Bose–Hubbard model on the cross-linked ladder at filling 2/3

Each site of the infinite cross-linked ladder (two legs, with both diagonals in every square) holds any number of bosons, n = b†b. A site has 2 leg bonds, 1 rung bond and 2 diagonal bonds.
H = −Σ_leg K_ij − Σ_rung K_ij − 2 Σ_diagonal K_ij + Σ u_i, with K_ij = b_i†b_j + h.c. and u = 10n(n − 1).
Bound e, the lowest energy per site at mean density ⟨n⟩ = 2/3.

Bounds and percentage ranges are rounded outwards (lower ends down, upper ends up). Gaps and other percentages come from the printed numbers.

Anderson's bound writes H as a sum of overlapping cluster Hamiltonians h, each at least its lowest level. A chemical potential handles the density: replacing u by v = u + 0.2n shifts e by 2/15. Each h conserves N = Σ n, so small N can be diagonalized (levels at or near the minimum are rounded down, to certified floors). For the tail of large N, h is bounded by a sum of one-site floors, since ±K_ij ≤ n_i + n_j.
A leg bond has h = −K₁₂ + (1/7)(v₁ + v₂). On |1, 1⟩, |2, 0⟩ (symmetrized) it is [2/35, −2; −2, 102/35]. For N = 0…2 the lowest levels are 0, −0.9715, −0.9721. For whole n the floor is (10/7)n² − 2.4n ≥ 2n − 108/35 on each end, so h ≥ 2N − 216/35, which is at least −0.1715 from N = 3 on.
A rung bond has the same h as a leg bond.
A diagonal bond has 2 times the h of a leg bond.
So e ≥ −2/15 − 0.9721 + 1/2 × (−0.9721) − 1.9442 ≥ −3.536.

For the star of bonds around a site, let h be 0.56u + 0.24n at the centre, plus the mean of 0.12u + 0.31n − K over its 2 leg neighbours, plus 0.06u + 0.15n − 0.5K for its rung neighbour, plus the mean of 0.26u + 0.44n − 2K over its 2 diagonal neighbours. For N = 0…9 the lowest levels are 0, −1.438, −1.975, −2.199, −2.2082, −2.002, −1.497, −0.601, 0.577, 2.032. For whole n the floor is 5.6n² − 8.86n ≥ 2n − 5.26 on the centre, 0.6n² − 0.945n ≥ 2n − 3.49 on each of 2 tips, 0.6n² − 0.95n ≥ 2n − 3.5 on one tip and 1.3n² − 2.08n ≥ 2n − 2.96 on each of 2 tips, so h ≥ 2N − 21.66, which is at least −1.66 from N = 10 on. The stars add up to H with u replaced by u + 1.14n, so e ≥ −0.76 − 2.2082 ≥ −2.969.

Trial states bound e from above. The best Gutzwiller product of one-site states that was found has probabilities P(0), P(1), … ≈ 0.380, 0.573, 0.046, 0.001, <0.001, … with |⟨b⟩| = 0.71. From its unrounded amplitudes, on-site energy 0.9583 and hopping −3.4885 give e ≤ −2.530. Products of clusters of 2 sites, holding 1/2 of the diagonal bonds, give −2.576. Matrix-product states of bond dimension 2, 4, 8 and 12 give −2.689, −2.746, −2.757 and −2.759.

In the table, a cluster's bonds first have equal weights within a class, each with its share of its ends. Then each u, n and bond gets its own weight. The chemical potential is optimized for every entry. Sectors up to the listed N (lower for a row's smaller clusters) are certified one by one, on symmetric states, which hold the lowest level by Perron–Frobenius. A double star is a bond and every bond that touches it. A star's rim is the bonds among its tips. 'With all neighbours' adds every adjacent site, and all bonds among them. A 4-clique is four mutually bonded sites, and also counts as two triangles on one bond. Gaps from the reweighted bounds to −2.759 are relative to T = 3.61, the size of the hopping energy in the matrix-product state.
clusters | sites | N ≤ | states in the largest sector | e ≥ (equal) | e ≥ (reweighted) | gap | seconds
bonds | 2, 2, 2 | 24 | 13 | −3.535 | −3.535 | 21% | 0.5
triangles | 3 | 5 | 21 | −3.422 | −3.414 | 18% | 0.2
4-cliques | 4 | 7 | 30 | −3.111 | −3.111 | 9.8% | 0.09
two triangles on one bond | 4, 4, 4 | 7 | 70 | −3.110 | −3.100 | 9.4% | 0.7
stars | 6 | 9 | 728 | −2.973 | −2.969 | 5.8% | 0.8
stars with their rims | 6 | 9 | 518 | −2.979 | −2.963 | 5.7% | 0.3
double stars | 8, 6, 8 | 14 | 58200 | −2.920 | −2.876 | 3.2% | 62
triangles with all neighbours | 8 | 12 | 12660 | −2.880 | −2.860 | 2.8% | 3
bonds with all neighbours | 8, 6 | 12 | 12660 | −2.920 | −2.861 | 2.8% | 2

Once averaged over the lattice's symmetries, a state has the same ⟨n⟩, ⟨u⟩ and ⟨K⟩ throughout each class, and reweighting exploits that. The optimum of the equally weighted triangles with all neighbours has these uncertified averages:
part | averages | its best share of the class's u or K
α: 4 sites of degree 5 | ⟨n⟩ = 0.67, ⟨u⟩ = 0.846 | 0.80
β: 4 sites of degree 3 | ⟨n⟩ = 0.67, ⟨u⟩ = 0.787 | 0.20
2 rung bonds α–α | ⟨K⟩ = 1.03 | 1.00
2 diagonal bonds α–α | ⟨K⟩ = 1.04 | 0.47
4 leg bonds α–β | ⟨K⟩ = 1.04 | 0.51
2 leg bonds α–α | ⟨K⟩ = 1.00 | 0.49
4 diagonal bonds α–β | ⟨K⟩ = 1.09 | 0.53
2 rung bonds β–β | ⟨K⟩ = 1.07 | <0.01
After reweighting, ⟨u⟩ = 0.829 on sites, ⟨K⟩ = 1.04 on rung bonds, ⟨K⟩ = 1.07 on diagonal bonds and ⟨K⟩ = 1.03 on leg bonds. Leaving the weights of n, of u or of the bonds unoptimized gives −2.861, −2.876 or −2.880. With all weights free, also making equivalent sites agree on every P(n) up to n = 4 adds nothing visible. At the reweighted optimum (−2.860) the 8-site cluster has N = 5 and 6 with weights 0.67 and 0.33, and P(n) ≈ 0.374, 0.585, 0.040, 0.001, <0.001, … on a site of degree 5, against 0.375, 0.583, 0.041, 0.001, <0.001, … in the matrix-product state. Thus −2.860 ≤ e ≤ −2.759, and the Gutzwiller bound is too high by 6.3% to 9.2% of T.

With the hopping scaled by s, using reweighted stars with their rims:
s | e ≥ | Gutzwiller e ≤ | its largest |⟨b⟩|
1/4 | −0.550 | −0.439 | 0.53
1/2 | −1.245 | −1.003 | 0.60
3/4 | −2.059 | −1.706 | 0.66
5/4 | −3.931 | −3.439 | 0.73
3/2 | −4.944 | −4.407 | 0.75
2 | −7.055 | −6.451 | 0.77
As e is concave in s, the true hopping energy at s = 1 is at least (−7.055 + 2.759)/1 = −4.296 and at most (−2.759 + 1.245)/0.5 = −3.028.